Frustrating spins 5/2 on a square pyramid

All 5 sites have spin s = 5/2. H = Σ J Sᵢ·Sⱼ over 8 bonds:
J = 4 on 1–2, 1–4, 2–3, 3–4
J = 1 on 1–5, 3–5
J = x on 2–5, 4–5
As x rises from 0, bound the first point x* at which the ground state's total spin changes.

Bounds are rounded outwards (lower ones down, upper ones up), and the intercepts and slopes of the states' lines are rounded up.

Write H = A + xB. For x ≤ 0, Lieb–Mattis applies to the sublattices {1,3} and {2,4,5}, of spins 2×5/2 = 5 and 3×5/2 = 15/2, so S = 5/2. Let E be the lowest energy with S = 5/2, and F that of the other 12 sectors. Certified diagonalization (<0.1 s) gives, at x = 0:
S | multiplets | energy ≥ | slope ⟨B⟩ ≤
1/2 | 45 | −112.129 | −2.389
3/2 | 84 | −121.119 | 3.459
5/2 | 111 | −129.321 | 11.539
7/2 | 120 | −121.051 | 10.434
9/2 | 115 | −109.839 | 9.514
11/2 | 100 | −95.317 | 9.004
The 7 sectors left out have energy ≥ −77.209.

Split B into solvable pieces, with S(…) summing spins:
  S₅·S(2,4) ≥ −(5/2)×(5 + 1) = −15
So B ≥ −15. By Weyl, F ≥ −121.119 − 15x while E's state at x = 0 gives E ≤ −129.32 + 11.539x, so x* ≥ 8.201/26.539 ≥ 0.309.

E and F are concave, so they lie above their chords and below their states' lines ⟨A⟩ + x⟨B⟩. The spin holds while one of E's lines is under F's chords, and has changed once one of F's lines is under E's chords.
x = 2: E ≥ −130.132 with line −104.514 − 12.808x, and F ≥ −125.345 (S = 3/2) with line −108.513 − 8.415x.
  −129.32 + 11.539x minus F's chord is −8.201 at 0 and 19.103 at 2, so x* ≥ 2×8.201/27.304 ≥ 0.60.
x = 1: E ≥ −120.001 with line −119.999 + 0.001x, and F ≥ −119.501 (S = 3/2) with line −117.749 − 1.749x.
  [0, 1] is safe: at worst, where two of E's lines meet at 9.321/11.538, −119.998 < −119.812.
  −119.999 + 0.001x minus F's chord is −0.497 at 1 and 5.348 at 2, so x* ≥ 1 + 1×0.497/5.845 ≥ 1.08.
x = 1.5: E ≥ −124.024 with line −106.981 − 11.361x, and F ≥ −121.596 (S = 3/2) with line −112.182 − 6.275x.
  −119.999 + 0.001x minus F's chord is −0.497 at 1 and 1.5985 at 1.5, so x* ≥ 1 + 0.5×0.497/2.0955 ≥ 1.11.
x = 1.2: E ≥ −120.97 with line −111.046 − 8.269x, and F ≥ −120.057 (S = 3/2) with line −115.488 − 3.806x.
  [1, 1.2] is safe: at worst, where two of E's lines meet at 8.953/8.27, −119.997 < −119.731.
  [1.2, 1.5] is safe: at worst, at 1.2, −120.968 < −120.057.
  [1.5, 2] is safe: at worst, at 1.5, −124.022 < −121.596.

So S = 5/2 for every x up to 2, and x* is larger, if it exists. Classical spins start to cant near 0.889. Further diagonalization finds a ground state with S = 5/2 at x = 3, 5 and 10.